Classical Heisenberg spins on the compressed body-centred tetragonal lattice, with J₁, J₂, J₃ and J₄

The infinite compressed body-centred tetragonal lattice consists of the integer points (x, y, z) with all three coordinates even or all odd, with metric R² = 2x² + 2y² + z². Each site has a classical unit vector S in three dimensions, and H = Σ J Sᵢ·Sⱼ, counting each pair once, with couplings labelled by symmetry class.

class | R² | example | pairs per site
1 | 4 | (0,0,0) to (0,0,2) | 1
2 | 5 | (0,0,0) to (1,1,1) | 4
3 | 8 | (0,0,0) to (2,0,0) | 2
4 | 12 | (0,0,0) to (2,0,2) | 4

Bound the ground-state energy per site, E₀, for (J₁, J₂, J₃, J₄) = (−3, −3, −1, 1), (6, 2, 4, −3), (6, −2, 2, 3) and (−6, 2, −1, 2).

Decimal bounds are rounded outwards (lower ones down, upper ones up). Gaps come from the printed bounds.

The Luttinger–Tisza method relaxes |S| = 1 on every site to ⟨|S|²⟩ = 1 on average. The energy is then a quadratic form in Fourier modes, so E₀ ≥ min λ(k), where λ is Λ = ½ Σ J e^(ik·r), summed over the separations r. Here k·r = ux + vy + wz.
Λ = J₁ cos 2w + 4J₂ cos u cos v cos w + J₃(cos 2u + cos 2v) + 2J₄(cos 2u cos 2w + cos 2v cos 2w)

Symmetric points of the zone give:
k₁ = (0°, 0°, 0°): J₁ + 4J₂ + 2J₃ + 4J₄
k₂ = (180°, 0°, 0°): J₁ − 4J₂ + 2J₃ + 4J₄
k₃ = (90°, 90°, 0°): J₁ − 2J₃ − 4J₄
k₄ = (90°, 0°, 90°): −J₁
k₅ = (90°, 90°, 90°): 4J₄ − J₁ − 2J₃

For (−3, −3, −1, 1), in terms of each class's mean C = ⟨Sᵢ·Sⱼ⟩, the energy per site is E = −3C₁ − 12C₂ − 2C₃ + 4C₄ ≥ −21. A squared sum of the spins a, b, c, … of a cluster is never negative, and averaging it over the cluster's symmetry images constrains these means. Brackets give the classes of its pairs. Elaborate squares can do better than simple ones, but are listed only where they match the best bound from λ.
On the right triangle a (0,0,0), b (2,0,0), c (0,0,2) [ac in class 1; ab in 3; bc in 4], ⟨|2a − b − c|²⟩ = 6 − 4C₁ − 4C₃ + 2C₄, so L₁ = 3 − 2C₁ − 2C₃ + C₄ ≥ 0.
On the triangle a (0,0,0), b (1,1,1), c (2,0,2) [ab, bc in 2; ac in 4], ⟨|2b − a − c|²⟩ = 6 − 8C₂ + 2C₄, so L₂ = 3 − 4C₂ + C₄ ≥ 0. So E + 13 = L₁ + 3L₂ + (1 − C₁) ≥ 0.
In floating point, λ = −13, 11, −5, 3, 9 at the symmetric points. The least found is −13, at k₁.
Collinear spins at azimuth k·r on the site at r, with k = (0°, 0°, 0°), all at polar angle 90° (as whenever none is given), have C = (1, 1, 1, 1) and E = −13. So E₀ = −13. Relative to the size of the upper bound, the gaps were 62% (bonds) and 0 (squares).

For (6, 2, 4, −3), E = 6C₁ + 8C₂ + 8C₃ − 12C₄ ≥ −34.
On the tetrahedron a (0,0,0), b (2,0,0), c (1,−1,1), d (1,1,1) [ac, ad, bc, bd in 2; ab, cd in 3], ⟨|a + b + c + d|²⟩ = 4 + 8C₂ + 4C₃, so L₃ = 1 + 2C₂ + C₃ ≥ 0. So E + 26 = 4L₃ + 6(1 + C₁) + 4(1 + C₃) + 12(1 − C₄) ≥ 0.
Here λ = 10, −6, 10, −6, −26 at the symmetric points. The least found is −26, at k₅.
Coplanar spins with k = (90°, 90°, 90°) have C = (−1, 0, −1, 1) and E = −26. So E₀ = −26. The gaps were 31% (bonds) and 0 (squares). The lower bound used only ⟨|S|²⟩ = 1, so it holds for every mode. The uniform mode has eigenvalue 10, so at magnetization M, E ≥ −26 + 36M², and a field h ≥ 72, which adds −hM, saturates the spins.

For (6, −2, 2, 3), E = 6C₁ − 8C₂ + 4C₃ + 12C₄ ≥ −30.
On the tetrahedron a (0,0,0), b (2,0,0), c (1,1,1), d (0,0,2) [ad in 1; ac, bc, cd in 2; ab in 3; bd in 4], L₄ = ⟨|a + b − c + 2d|²⟩ = 7 + 4C₁ − 8C₂ + 2C₃ + 4C₄ ≥ 0.
On the rectangle a (0,0,0), b (2,0,0), c (0,0,2), d (2,0,2) [ac, bd in 1; ab, cd in 3; ad, bc in 4], ⟨|a + b + c + d|²⟩ = 4 + 4C₁ + 4C₃ + 4C₄, so L₅ = 1 + C₁ + C₃ + C₄ ≥ 0. So E + 15 = L₄ + 2L₅ + 6(1 + C₄) ≥ 0.
Here λ = 14, 30, −10, −6, 2 at the symmetric points. A numerical search suggests the line k = (0, 0, q). Along it, with t = cos q, λ = 36t² − 8t − 14, which is least at t = 1/9, where it is −130/9. The least found is −130/9, at k = (0°, 0°, 83.6°). A grid of N steps along each reciprocal period misses at most B(2π/N)²/8, where B sums bounds on Λ's second derivatives in those phases. With B = 70, the grids N = 8, 64, 8192 (refined only where needed, in interval arithmetic) have the least λ = −14, −14.4383, −14.4444, and so prove E₀ ≥ −19.4, −14.523, −14.4445.
Coplanar spins with k = (0°, 0°, 83.6°) have C = (−0.97515, 0.11147, 1, −0.97515) and E ≤ −14.4444. So −14.4445 ≤ E₀ ≤ −14.4444. The gaps were 108% (bonds), 3.8% (squares) and 0.00069% (Luttinger–Tisza, all from the grid and rounding).

For (−6, 2, −1, 2), E = −6C₁ + 8C₂ − 2C₃ + 8C₄ ≥ −24.
On the sites of L₅, ⟨|b + c − a − d|²⟩ = 4 − 4C₁ − 4C₃ + 4C₄, so L₆ = 1 − C₁ − C₃ + C₄ ≥ 0. So E + 12 = 4L₃ + 6L₆ + 2(1 + C₄) ≥ 0.
Here λ = 8, −8, −12, 6, 16 at the symmetric points. The least found is −12, at k₃.
Collinear spins with k = (90°, 90°, 0°) have C = (1, 0, −1, −1) and E = −12. So E₀ = −12. The gaps were 100% (bonds) and 0 (squares).